Laser alignment of iodobenzene at 1 GW/cm²

Treat iodobenzene (SMILES Ic1ccccc1) as a rigid rotor with polarizabilities 22.03, 15.23 and 9.98 Å³ along its principal axes of inertia a, b and c (B3LYP/def2-SVPD), in a linearly polarized, nonresonant laser. With no angular momentum about the polarization, a state is a function of the polarization's direction n = (x, y, z) in that frame. In GHz, with L = −i n×∇ on the unit sphere, rounded rotational constants, a coupling of 0.3163 per Å³·GW/cm² and an isotropic shift dropped,

H = 5.65 L_x² + 0.735 L_y² + 0.651 L_z² − 3.81x² − 1.66y².

Ignoring nuclear spin, bound the ground level E, the distance δ to the lowest level that is odd under n → −n, and the alignment ⟨x²⟩. All claims are about this model, not about experiment.

Bounds, including derived ones, are rounded outwards (lower ones down, upper ones up). Percentages come from the printed numbers.

Write X = x², Y = y² and Z = z², so that X + Y + Z = 1. Since ‖(iL_x − w·yz)ψ‖² ≥ 0, L_x² ≥ w(Z − Y) − w²YZ for any real w, and cyclically for the other axes. The choices w = (−0.112, 1.41, −1.3) give

5.65 L_x² ≥ −0.6328(Z − Y) − 0.0708736YZ,
0.735 L_y² ≥ 1.03635(X − Z) − 1.4612535ZX,
0.651 L_z² ≥ −0.8463(Y − X) − 1.10019XY,

so H ≥ U ≈ −1.9274X − 1.8735Y − 1.6692Z − 0.0709YZ − 1.4613ZX − 1.1002XY. A quadratic on a triangle is lowest at a corner, or at a stationary point of an edge or of the inside. The corners give −1.9274, −1.8735 and −1.6692, and the stationary points −2.1750 at (0.588, 0, 0.412), −2.1761 at (0.524, 0.476, 0) and −2.1778 at (0.548, 0.271, 0.181). Hence E ≥ −2.178, where the potential alone gives −3.81.

The table shows what each square is worth, with the other w's optimized again. If the w's add to zero, U is the local energy of the exponential of a quadratic form, as in Barta's method. Slack is the distance to the best upper bound below, −2.0376569, relative to the zero-point energy 1.77.

choice | bound | slack
all three free | −2.178 | 7.9%
sum zero: (−0.112, 1.4, −1.288) | −2.178 | 7.9%
without 5.65 L_x² | −2.238 | 11%
without 0.735 L_y² | −2.520 | 27%
without 0.651 L_z² | −2.475 | 25%

Here the third free parameter gains almost nothing over Barta's form.

From above, a constant has energy −5.47/3, so E ≤ −1.823, too high by 12% of the zero-point energy. To converge, keep the spherical harmonics of one parity up to degree J (Ritz's upper bound), and among the rest replace the potential by −3.81. That lowers H and leaves only degree J + 2 coupled, while higher degrees lie above 0.651(J + 4)(J + 5) − 3.81.

J (even, odd) | E | odd level | δ | time
0, 1 | [−2.15, −1.82] | [−1.34, −1.23] | [0.48, 0.92] | 9 ms
2, 3 | [−2.0380, −2.0353] | [−1.31770, −1.31732] | [0.7176, 0.7207] | 10 ms
4, 5 | [−2.0376607, −2.0376569] | [−1.31766353, −1.31766324] | [0.719993, 0.719998] | 10 ms

This passes the three squares at J = 0. Without the laser δ would be 1.386, so it is now 0.52 of that. E is concave in the coefficient 3.81 of −x², with slope −⟨x²⟩. It is at least −2.018605 at 3.77 and −2.056798 at 3.85, and at most −2.037656 midway. So (−2.018605 + 2.037656)/0.04 ≤ ⟨x²⟩ ≤ (−2.037656 + 2.056798)/0.04, and the a axis of iodobenzene has 0.4762 ≤ ⟨x²⟩ ≤ 0.4786. The last Ritz state has means (0.477, 0.267, 0.256) for (X, Y, Z), uncertified.

Gaps and ratios use the printed bounds unless stated. Intermediate decimals and uncertified values are each rounded from full precision.